Two spin-½ fermions in a triple well, in one dimension

Two spin-½ fermions (ħ = m = 1) move in the continuum on the whole line, in the potential v(x) = −2.5 exp(−(x + 2.5)²) − 2 exp(−x²) − 3 exp(−(x − 2.5)²). They have the Gaussian repulsion w(r) = 0.5 exp(−4r²). E is the lowest singlet, and E′ the lowest triplet.

Bounds, including those on v and orbital energies, are rounded outwards (lower ones down, upper ones up). Gaps come from the printed numbers.

Cutting the line at ±7 with Neumann conditions can only lower E, and v ≥ −0.001 outside. With one or two particles out there, their repulsion dropped and the rest bounded as below, the energy is at least −2.010 − 0.001 = −2.011 or −2 × 0.001 = −0.002. So a lower bound for |x| < 7 holds on the whole line, up to −2.011.

Inside the cuts, orbitals 1 to 6 have energies of at least −2.010, −1.641, −1.237, −0.471, −0.141, 0.074. Dropping w gives E ≥ −2 × 2.010 = −4.020.

A preliminary trial state gives E ≤ −3.83. Bazley's inequality w ≥ P[P(w + c)⁻¹P]⁻¹P − c holds for any projection P and shift c > 0. If P keeps the orbital products with energy under the cutoff −3.83 + c, all others stay at or above −3.83, and a finite matrix gives the bound. For the orbitals (1,1) alone, ⟨w⟩ ≈ 0.196 would become 1/1.538 − 0.5 ≈ 0.150 at c = 0.5. The cutoff −3.33 keeps (1,1) and (1,2), where 1/(w + 0.5) ≈ [[1.538, −0.043], [−0.043, 1.993]]. From unrounded entries and orbital energies, H becomes [[−3.869, 0.014], [0.014, −3.648]], which gives −3.870. The best trial state's main configurations in the first eight orbitals have these uncertified weights.
orbitals | energy | in that matrix's lowest state | in the best trial state (hard-wall orbitals)
(1,1) | −2 × 2.010 = −4.020 | 0.9959 | 0.9849
(1,2) | −2.010 − 1.641 = −3.651 | 0.0041 | 0.0085
(1,3) | −2.010 − 1.237 = −3.247 | left out | 0.0046
(1,6) | −2.010 + 0.074 = −1.936 | left out | 0.0003
(1,5) | −2.010 − 0.141 = −2.151 | left out | 0.0003
all others | – | under 0.0005 | 0.0014

Rayleigh–Ritz with walls at ±7 gives upper bounds, and gaps are relative to w's effect, 0.185.
c | cutoff | Neumann states | lower | upper | gap | time
0.5 | −3.33 | 2 | −3.870 | −3.825 | 24% | 50 ms
1.5 | −2.33 | 7 | −3.846 | −3.828 | 9.7% | 50 ms
3 | −0.83 | 22 | −3.8383 | −3.8313 | 3.8% | 50 ms
5 | 1.17 | 56 | −3.8361 | −3.8330 | 1.7% | 60 ms
10 | 6.17 | 141 | −3.83496 | −3.83426 | 0.38% | 80 ms
30 | 26.17 | 467 | −3.834735 | −3.834716 | 0.010% | 0.46 s
So −3.834735 ≤ E ≤ −3.834716. Removing one particle leaves one particle in [−2.00953, −2.00952], costing 1.825186 to 1.825215.

The same method encloses the other state.
state | bound without w (inside the cuts) | main orbitals and weight | lower | upper | minus E
lowest triplet | −3.651 | (1,2), over 99% | −3.649866 | −3.649855 | [0.184850, 0.184880]

Other repulsions give:
w | E | E′ − E
0.05 exp(−4r²) | [−3.99960, −3.99959] | [0.34959, 0.34961]
0.125 exp(−4r²) | [−3.97080, −3.97079] | [0.32081, 0.32083]
0.25 exp(−4r²) | [−3.92390, −3.92388] | [0.27394, 0.27397]
0.75 exp(−4r²) | [−3.75397, −3.75393] | [0.10413, 0.10419]